Ground state of 3 logarithmic charges on the half-line x > −2 beside 2 fixed charges

3 classical unit charges move on the half-line x > −2, with the pair energy −ln|x − x′|. Each also has the energy U(x) = x − (3/2) ln|x + 2| − (1/2) ln|x|, from a uniform field, a charge 3/2 fixed at −2 and a charge 1/2 fixed at 0. Find the lowest energy E₀, and how many charges lie on each side of 0.

Bounds, including the cost of any other n, are rounded outwards (lower ones down, upper ones up). Gaps come from the printed bounds.

With the order fixed, and the number n of charges left of 0, every term is convex, so the energy lies above its tangent plane and a stationary point is that sector's minimum. Following Stieltjes, let y = Π(x − x_i). The force on x_i from the other mobile charges is y″/(2y′), and must equal U′ = 1 − (3/2)/(x + 2) − (1/2)/x. So (x² + 2x)y″ + (−2x² + 2)y′ vanishes at all 3 zeros of y, and is a multiple of y. The leading power fixes the factor as −6x + λ, with λ still free.

Moving −6xy to the left leaves a tridiagonal eigenvalue problem for λ:
1 ↦ 6x
x ↦ 4x² + 2
x² ↦ 2x³ + 2x² + 8x
x³ ↦ 6x³ + 18x²
The leading minors of λ minus this matrix, by the three-term recursion, are
λ
λ² − 12
λ³ − 2λ² − 44λ + 24
λ⁴ − 8λ³ − 68λ² + 288λ + 288

The last has 4 real roots. Each gives a y with a different n, as isolating its zeros in interval arithmetic shows, so every sector is covered. Σx and E use the unrounded zeros.
λ | Σx | zeros | n | E, at least
−6.934 | 6.467 | 0.374, 1.775, 4.318 | 0 | −2.7569
−0.849 | 3.424 | −1.262, 1.063, 3.623 | 1 | −4.550118
4.24 | 0.88 | −1.446, −0.563, 2.89 | 2 | −4.1673
11.542 | −2.771 | −1.585, −0.941, −0.245 | 3 | −1.3684
Each sector attains its E, so −4.550118 ≤ E₀ ≤ −4.550117, with n = 1. Any other n costs at least 0.38 more. For n = 1, y ≈ x³ − 3.424x² − 2.061x + 4.857.

Cluster bounds, for comparison. Averaging over all subsets of m charges, E is 6/(m(m − 1)) times the mean energy of a subset in the weaker field tU, with t = (m − 1)/2. The same equation gives a subset's minimum. The last column is the gap per pair, relative to the unit coupling.
m | t | best positions | minimum | factor | lower bound | gap
2 | 1/2 | −1.216, 2.757 | −1.89865 | 3 | −5.696 | 38%